Bounds without integrals for a linear rotor in an axial field

(a) A linear rotor has H = L² + V with V = 2 cos θ + cos²θ − 10 cos³θ, in units of its rotational constant. E₀ is its lowest energy. Enclose E₀ between the extremes of local energies.
(b) As in (a), with V = 4 cos θ + cos²θ − 10 cos³θ.
(c) As in (a), with V = 6 cos θ + cos²θ − 10 cos³θ.

Bounds are rounded outwards (lower ones down, upper ones up). Gaps and percentages come from the rounded numbers as printed.

(a) The ground state has no node, so work among functions of θ alone. Here ∇²ψ = ψ″ + ψ′ cot θ, with weight sin θ. With c = cos θ ∈ [−1, 1], V = −10c³ + c² + 2c.

The positive function φ = exp(−∫W dθ) has the local energy U = Hφ/φ = V + div W − W², where div W = W′ + W cot θ. Barta's inequality gives E₀ ≥ inf U. If φ has finite energy, its energy is an average of U, so E₀ ≤ sup U too.

With W = (kc² + bc + a) sin θ, U = k²c⁶ + 2bkc⁵ + (2ak + b² − k²)c⁴ + (2ab − 2bk + 4k − 10)c³ + (a² − 2ak − b² + 3b + 1)c² + (−2ab + 2a − 2k + 2)c − a² − b, and inf U is largest near a = 1.00, b = 0.842 and k = 0.802. For W = (2c²/3 + 7c/6 + 5/6) sin θ,
  div W = 8c³/3 + 7c²/2 + c/3 − 7/6 and W² = −4c⁶/9 − 14c⁵/9 − 73c⁴/36 − 7c³/18 + 16c²/9 + 35c/18 + 25/36
  U = 4c⁶/9 + 14c⁵/9 + 73c⁴/36 − 125c³/18 + 49c²/18 + 7c/18 − 67/36
  U + 31/16 = (c − 5/6)²[(c + 1/12)²[(4/9)(c + 5/2)² + 3874/1863] + (196/621)(c − 4/21)²] + (18901/419904 − 49c/1944) ≥ 0
so E₀ ≥ −31/16 > −1.94.

The same form can make sup U small instead. For W = (3c²/2 − 5c/4 + 5/2) sin θ,
  div W = 6c³ − 15c²/4 + 2c + 5/4 and W² = −9c⁶/4 + 15c⁵/4 − 109c⁴/16 + 5c³/2 + 45c²/16 − 25c/4 + 25/4
  U = 9c⁶/4 − 15c⁵/4 + 109c⁴/16 − 13c³/2 − 89c²/16 + 41c/4 − 5
  −3/2 − U = (c + 1)(1 − c)[(c − 2/3)²[(9/4)(c − 1/6)² + 19/4] + (9/4)(c − 7/9)²] ≥ 0
so E₀ ≤ −3/2 = −1.5. Here φ is smooth and bounded.

So −1.94 ≤ E₀ ≤ −1.50, a gap of 8.4% of the zero-point energy (5.25). Numerically (uncertified) E₀ ≈ −1.747. On the same scale the lower bound misses it by 3.7%, and the upper by 4.7%.

(b) With c = cos θ ∈ [−1, 1], V = −10c³ + c² + 4c.

With W = ac² sin θ, U = a²c⁶ − a²c⁴ + (4a − 10)c³ + c² + (4 − 2a)c, and inf U is largest near a = 2.30. For W = (5c²/2) sin θ,
  div W = 10c³ − 5c and W² = 25c⁴/4 − 25c⁶/4
  U = 25c⁶/4 − 25c⁴/4 + c² − c
  U + 82/75 = 25c⁶/4 − 25c⁴/4 + c² − c + 82/75 = (c − 4/5)²[(25/4)c²(c + 4/5)² + (7/4)(c + 4/5)² + 103/200] + (33/200)(c − 8/15)² ≥ 0
so E₀ ≥ −82/75 > −1.10.

The same form can make sup U small instead. For W = 3c² sin θ,
  div W = 12c³ − 6c and W² = 9c⁴ − 9c⁶
  U = 9c⁶ − 9c⁴ + 2c³ + c² − 2c
  1 − U = −9c⁶ + 9c⁴ − 2c³ − c² + 2c + 1 = (c + 1)(1 − c)[(c + 1/3)²[9(c − 1/3)² + 2] + (2/3)(c + 1)] ≥ 0
so E₀ ≤ 1. Here φ is smooth and bounded.

With W = (bc² + a) sin θ, U = b²c⁶ + (2ab − b²)c⁴ + (4b − 10)c³ + (a² − 2ab + 1)c² + (2a − 2b + 4)c − a², and inf U is largest near a = 0.481 and b = 1.89. For W = (2c² + 5/12) sin θ,
  div W = 8c³ − 19c/6 and W² = −4c⁶ + 7c⁴/3 + 215c²/144 + 25/144
  U = 4c⁶ − 7c⁴/3 − 2c³ − 71c²/144 + 5c/6 − 25/144
  U + 13/16 = (c − 5/6)²[4c²(c + 5/6)² + (29/9)(c + 91/174)² + 43/3132] + (1/16)(c − 10/81)² + 859/52488 ≥ 0
so E₀ ≥ −13/16 > −0.82.

So −0.82 ≤ E₀ ≤ 1.00, a gap of 40% of the zero-point energy (4.57). Numerically (uncertified) E₀ ≈ −0.428. On the same scale the lower bounds −1.10 and −0.82 miss it by 15% and 8.6%, and the upper by 31%.

(c) With c = cos θ ∈ [−1, 1], V = −10c³ + c² + 6c.

With W = (bc² + a) sin θ, U = b²c⁶ + (2ab − b²)c⁴ + (4b − 10)c³ + (a² − 2ab + 1)c² + (2a − 2b + 6)c − a², and inf U is largest near a = −0.341 and b = 2.44. For W = (13c²/5 − 2/5) sin θ,
  div W = 52c³/5 − 6c and W² = −169c⁶/25 + 221c⁴/25 − 56c²/25 + 4/25
  U = 169c⁶/25 − 221c⁴/25 + 2c³/5 + 81c²/25 − 4/25
  U + 4/25 = 169c⁶/25 − 221c⁴/25 + 2c³/5 + 81c²/25 = (169/25)c²(c² − 2/3)² + (13/75)c²(c + 15/13)² + 14c²/2925 ≥ 0
so E₀ ≥ −4/25 = −0.16.

The same form can make sup U small instead. For W = (5c²/2 − 1/2) sin θ,
  div W = 10c³ − 6c and W² = −25c⁶/4 + 35c⁴/4 − 11c²/4 + 1/4
  U = 25c⁶/4 − 35c⁴/4 + 15c²/4 − 1/4
  1 − U = −25c⁶/4 + 35c⁴/4 − 15c²/4 + 5/4 = (1 − c²)[(5/4)(c² − 1)² + 5c⁴] ≥ 0
so E₀ ≤ 1. Here φ is smooth and bounded.

So −0.16 ≤ E₀ ≤ 1.00, a gap of 37% of the zero-point energy (3.14). Numerically (uncertified) E₀ ≈ 0.140. On the same scale the lower bound misses it by 9.6%, and the upper by 27%.